Closed-form bounds for a benzenoid C₃₀H₁₈ hydrocarbon of seven rings in the Hubbard model

The molecule is C₃₀H₁₈, with the SMILES c1ccc2c(c1)ccc1cc3c(cc12)c1ccccc1c1ccc2ccccc2c13. Its 30 carbons, numbered in that order, have one π orbital each, and the 36 bonds are 1–2–3–4–5–6, 7–8–…–14, 15–16–…–30, 1–6, 4–14, 5–7, 9–14, 11–30, 12–15, 15–20, 21–30 and 24–29. The Hamiltonian is H = −t Σ hᵢⱼ + U Σ nᵢ↑nᵢ↓, where hᵢⱼ = Σσ (c†ᵢσ cⱼσ + h.c.) hops along a bond. Here t = 1 and U = 3, so energies are in units of t.

We bracket E₀, the lowest energy of this finite lattice model with 30 π electrons, from the bond graph and its spectrum. Working figures are rounded, while bounds come from interval arithmetic.

Bounds are rounded outwards (lower ones down, upper ones up), and working figures to the nearest. Gaps and percentages come from the printed bounds.

The graph is bipartite, with the 15 atoms 1, 3, 5, 8, 10, 12, 14, 16, 18, 20, 22, 24, 26, 28 and 30 on one sublattice and 15 on the other, so by Lieb's theorem the ground state has spin 0. Its adjacency matrix A has no zero eigenvalues, and the eigenvalues are ±x, where y = x² solves y¹⁵ − 36y¹⁴ + 576y¹³ − … − 1156 = 0. So x = 2.60291, 2.38785, 2.18483, 1.95080, 1.70288, 1.59754, 1.44635, 1.29707, 1.26092, 1.16459, 0.92506, 0.84406, 0.80813, 0.56592 and 0.47959. Dropping the repulsion gives E₀ ≥ −2Σx ≥ −42.437.

At half filling the repulsion equals 1.5Σ(nᵢ − 1)². Give each atom all of its repulsion and half of each hop. Its d neighbours act as one orbital with hopping √d/2, so that star's lowest energy is 0.75 − √(0.5625 + d). With 18 of degree 2 and 12 of degree 3, E₀ ≥ −18×0.8508 − 12×1.1375 = −28.9644.

Langer and Mattis's bound splits H − 22.5 by spin, into two copies of Tσ + 0.75Σsᵢ(nᵢσ − ½), where Tσ is one spin's hopping and sᵢ = 2nᵢ,−σ − 1 = ±1 is conserved. With s the diagonal matrix of those signs, each is at least −½tr√(A² + 0.5625 − 0.75(As + sA)). Changing sign on one sublattice reverses only the last term, so by concavity it can be dropped:
E₀ ≥ 22.5 − tr√(A² + 0.5625) ≈ 22.5 − 2(2.7088 + 2.5029 + 2.3100 + 2.0900 + 1.8607 + 1.7648 + 1.6292 + 1.4983 + 1.4671 + 1.3852 + 1.1909 + 1.1291 + 1.1025 + 0.9396 + 0.8902) = −26.4386, and the certified bound is E₀ ≥ −26.439.

For upper bounds, let the two spins fill the negative levels of −A with opposite staggered potentials ±Δ. At Δ = 0.8, with ω = √(x² + Δ²), each eigenvalue ±x contributes −x²/ω to the hopping energy and Δ/ω to the total staggered moment.

x | eigenvalues | ω | x²/ω | Δ/ω
2.60291 | 2 | 2.7231 | 2.4880 | 0.2938
2.38785 | 2 | 2.5183 | 2.2642 | 0.3177
2.18483 | 2 | 2.3267 | 2.0516 | 0.3438
1.95080 | 2 | 2.1085 | 1.8049 | 0.3794
1.70288 | 2 | 1.8814 | 1.5413 | 0.4252
1.59754 | 2 | 1.7867 | 1.4284 | 0.4478
1.44635 | 2 | 1.6529 | 1.2656 | 0.4840
1.29707 | 2 | 1.5239 | 1.1040 | 0.5250
1.26092 | 2 | 1.4933 | 1.0647 | 0.5357
1.16459 | 2 | 1.4129 | 0.9599 | 0.5662
0.92506 | 2 | 1.2230 | 0.6997 | 0.6541
0.84406 | 2 | 1.1629 | 0.6126 | 0.6879
0.80813 | 2 | 1.1371 | 0.5743 | 0.7035
0.56592 | 2 | 0.9799 | 0.3268 | 0.8164
0.47959 | 2 | 0.9327 | 0.2466 | 0.8577

The hopping energy is −36.8652, and the moment per atom is m = 0.53588. Each atom's double occupancy is (1 − mᵢ²)/4, and uneven moments only lower the total, so this spin-density wave's repulsion is at most 22.5(1 − m²) ≈ 16.0387, and E₀ ≤ −20.826. A self-consistent unrestricted determinant reaches −20.874, with |n↑ − n↓| = 0.62 (10), 0.61 (13), 0.60 (7, 8), 0.59 (6, 22, 23, 25), 0.58 (3, 16, 19, 28), 0.57 (2, 27), 0.56 (1, 17, 18, 26), 0.49 (30), 0.48 (12, 14, 21), 0.47 (4, 11, 15, 20, 29) and 0.46 (5, 9, 24) on the atoms in brackets.

The free determinant Φ can also be mixed with Σ(nᵢ↑ − ½)(nᵢ↓ − ½)Φ. Φ's bond orders pᵢⱼ = (sign A)ᵢⱼ run from 0.433 on 12–15 to 0.777 on 7–8. Before rounding, they have Σp⁴ = 5.061 over all pairs and Σp³ = 7.866 over bonds. By Wick's theorem the new state has norm² v = (30 + 2×5.061)/16 = 2.508, and lies (42.437 + 2×7.866)/(4v) = 5.798 above Φ. This two-state mixture has about −19.937 + 2.899 − √(2.899² + 9v), and gives E₀ ≤ −22.603.

A product of singlets puts the six-electron ground state on the hexagons {1, 2, 3, 4, 5, 6}, {9, 10, 11, 12, 13, 14}, {15, 16, 17, 18, 19, 20} and {21, 22, 23, 24, 29, 30} (at most −4.4333 each) and the two-electron one on 7–8, 25–26 and 27–28 (1.5 − √6.25 = −1.0000 each). The other nine bonds average to zero, so E₀ ≤ −20.733.

With the two-state mixture, −26.439 ≤ E₀ ≤ −22.603, a gap of 17% of that state's binding energy from separate atoms. Redoing the closed-form constructions at other U, with Δ retuned (to 0, the free determinant, for U ≤ 2), gives:

U | E₀ ≥ | ≤ spin-density wave | ≤ two-state mixture | ≤ product of singlets | gap to the best of these
0.5 | −38.896 | −38.686 | −38.793 | −34.397 | 0.27%
1 | −35.759 | −34.936 | −35.341 | −31.089 | 1.2%
2 | −30.539 | −27.436 | −28.831 | −25.345 | 5.9%
4 | −23.174 | −16.501 | −16.503 | −17.160 | 35%
8 | −15.074 | −8.786 | 7.467 | −9.608 | 57%
16 | −8.511 | −4.472 | 54.961 | −4.979 | 71%